Is there a gap in a four-state chain with the move 12 ↔ 30?

Each site of an infinite chain has the states |0⟩, |1⟩, |2⟩, |3⟩, and H = Σhᵢ, where hᵢ acts on 2 consecutive sites as P₁ + 2P₂, with orthogonal projectors on
P₁: 2|12⟩ − |30⟩
P₂: |01⟩
Bound Δ, the infimum of the positive spectrum over all finite defects and domain walls between zero-energy states.

All bounds are rounded outwards (lower ones down, upper ones up). The percentage width comes from the printed bounds.

The moves conserve the counts N(1) − N(2) and N(1) + N(3). Up to period 3, the repeating patterns on which no term acts are 0, 1, 2, 3, 02, 13, 23, 002, 021, 022, 031, 032, 113, 132, 133, 223 and 233.

Upper bounds. H maps a finite defect in such patterns only to other shapes and positions of it, and any positive level among these is at least Δ. A search of thousands of defects for low levels gave these examples:
- …111 222… and …111 30 222… form a closed class, which stays in place. On it 5H = [[4,−2], [−2,1]]. Here there is 1 zero mode, and the next level is 1.
- …000 3 000… and …000 12 000… form a closed class, which stays in place. On it 5H = [[1,−2], [−2,14]]. Here the lowest level is (15 − √185)/10 ≤ 0.1399.
- …111 23 000…, …111 303 000…, …111 212 000… and …111 3012 000… form a closed class, which stays in place. On it 5H = [[5,−2,−2,0], [−2,2,0,−2], [−2,0,8,−2], [0,−2,−2,15]]. Here the lowest level is at most 0.117996, a root of 25x³ − 125x² + 150x − 16.

On 3 sites, h₁+h₂ splits the strings on which it acts into connected classes:
001 (and 5 more with this spectrum): 2
012 030: [[14,−2], [−2,1]]/5, characteristic polynomial 5x² − 15x + 2, eigenvalues (15 − √185)/10, (15 + √185)/10
112 130 (and 5 more with this spectrum): [[4,−2], [−2,1]]/5, eigenvalues 0, 1
121 301: [[4,−2], [−2,11]]/5, characteristic polynomial 5x² − 15x + 8, eigenvalues (15 − √65)/10, (15 + √65)/10

A short certificate, checked exactly, is M = 0.176{h₁,h₂} + 0.504{h₂,h₃} + 0.32{h₃,h₄} + 0.42{h₁,h₃} + 0.58{h₂,h₄} + {h₁,h₄} + ΣᵢΣ_P aᵢ(P) g(P) Pᵢ ≥ 0, where h = Σg(P) P:
projector | g | a₁, a₂, a₃, a₄ | g − Σa
P₁ | 1 | 0.037, 0.2, 0.454, 0.27 | 0.039
P₂ | 2 | 0.25, 0.897, 0.721, 0.093 | 0.039
The anticommutators have total weight 1 at each distance up to 3, as in H², and farther terms commute and have products ≥ 0. So the translates of M add up to at most H² − 0.039H, and Δ ≥ 0.039. On the tightest classes of connected states on which a term acts, M is
00012 00030 (and 8 more with this spectrum): [[1341,−182], [−182,27]]/500, eigenvalues 0.00451, 2.73
00120 00300 (and 8 more with this spectrum): [[9425,−1462], [−1462,227]]/2500, eigenvalues 0.0000842, 3.86
01200 03000 (and 9 more with this spectrum): [[1529,−276], [−276,50]]/1250, eigenvalues 0.000139, 1.26
01212 01230 03012 03030: [[13454,−5198,−2488,464], [−5198,5657,464,−784], [−2488,464,8277,−1142], [464,−784,−1142,351]]/2500, eigenvalues 0.0254, 1.24, 3.10, 6.73
02121 02301 (and 9 more with this spectrum): [[454,−547], [−547,666]]/1250, eigenvalues 0.00226, 0.894
11212 11230 13012 13030 (and 2 more with this spectrum): [[2796,−1198,−2136,464], [−1198,999,464,−432], [−2136,464,8277,−1142], [464,−432,−1142,351]]/2500, eigenvalues 0.0000228, 0.204, 1.05, 3.71
12012 12030 30012 30030: [[26678,−5020,−6634,1600], [−5020,2018,1600,−874], [−6634,1600,16727,−2620], [1600,−874,−2620,707]]/5000, eigenvalues 0.00451, 0.255, 2.73, 6.23
12100 30100 (and 8 more with this spectrum): [[148,−778], [−778,9711]]/5000, eigenvalues 0.0170, 1.95
12112 12130 30112 30130: eigenvalues 0.0170, 1.62, 1.95, 5.21
12120 12300 30120 30300 (and 2 more with this spectrum): [[4652,−2252,−2122,672], [−2252,1274,672,−410], [−2122,672,20263,−3260], [672,−410,−3260,659]]/5000, eigenvalues 0.0000866, 0.0480, 1.09, 4.23

Lower bounds. Let εₘ be the least nonzero level of m consecutive terms with open ends. Terms more than 1 apart commute, so their products are ≥ 0, and ‖h‖ ≤ 2. Squaring the block and adding its translates, as Knabe did, then gives Δ ≥ (mεₘ − 2)/(m − 1), which no length below makes positive. More flexibly, a semidefinite program makes Σᵢⱼhᵢhⱼ/(m − |i − j|) − γΣhᵢ/m + Y⊗1 − 1⊗Y ≥ 0 on the block, where Y acts on the excited states of m − 1 terms, within each class of strings that they connect. Over all translates Y cancels and only distant products are missing, so H² ≥ γH and Δ ≥ γ.
m | largest matrix | εₘ ≥ | in the class of | unknowns in Y | γ | seconds
2 | 2 | 0.1398 | 012 | 2 | fails (≈ −0.46) | 0.02
3 | 4 | 0.1179 | 1212 | 18 | none | 0.06
4 | 4 | 0.1179 | 11212 | 112 | 0.0956 | 1
5 | 8 | 0.1179 | 021212 | 604 | 0.117995 | 5

What mattered at m = 5. Each version of that inequality is limited by a worst block state (uncertified), whose products at distance 0, 1, … add up to about the best γ, in units of its energy. With Y = 0 it has 2, 15, 33, 30, 20% of its energy on successive terms (averaged over degenerate states), whereas Y forces equal shares.
version | % of its energy in the leading parts of h | products by distance | γ
Y = 0 | P₁: 63, P₂: 37 | 1.373, −1.620, 0.077, ≈0, ≈0 | none
no products beyond distance 1 | P₁: 67, P₂: 33 | 1.333, −1.333 | none
full | P₁: 66, P₂: 34 | 1.341, −1.285, 0.062, ≈0, ≈0 | 0.117995

So 0.117995 ≤ Δ ≤ 0.117996, a width of under 0.001% of the upper bound.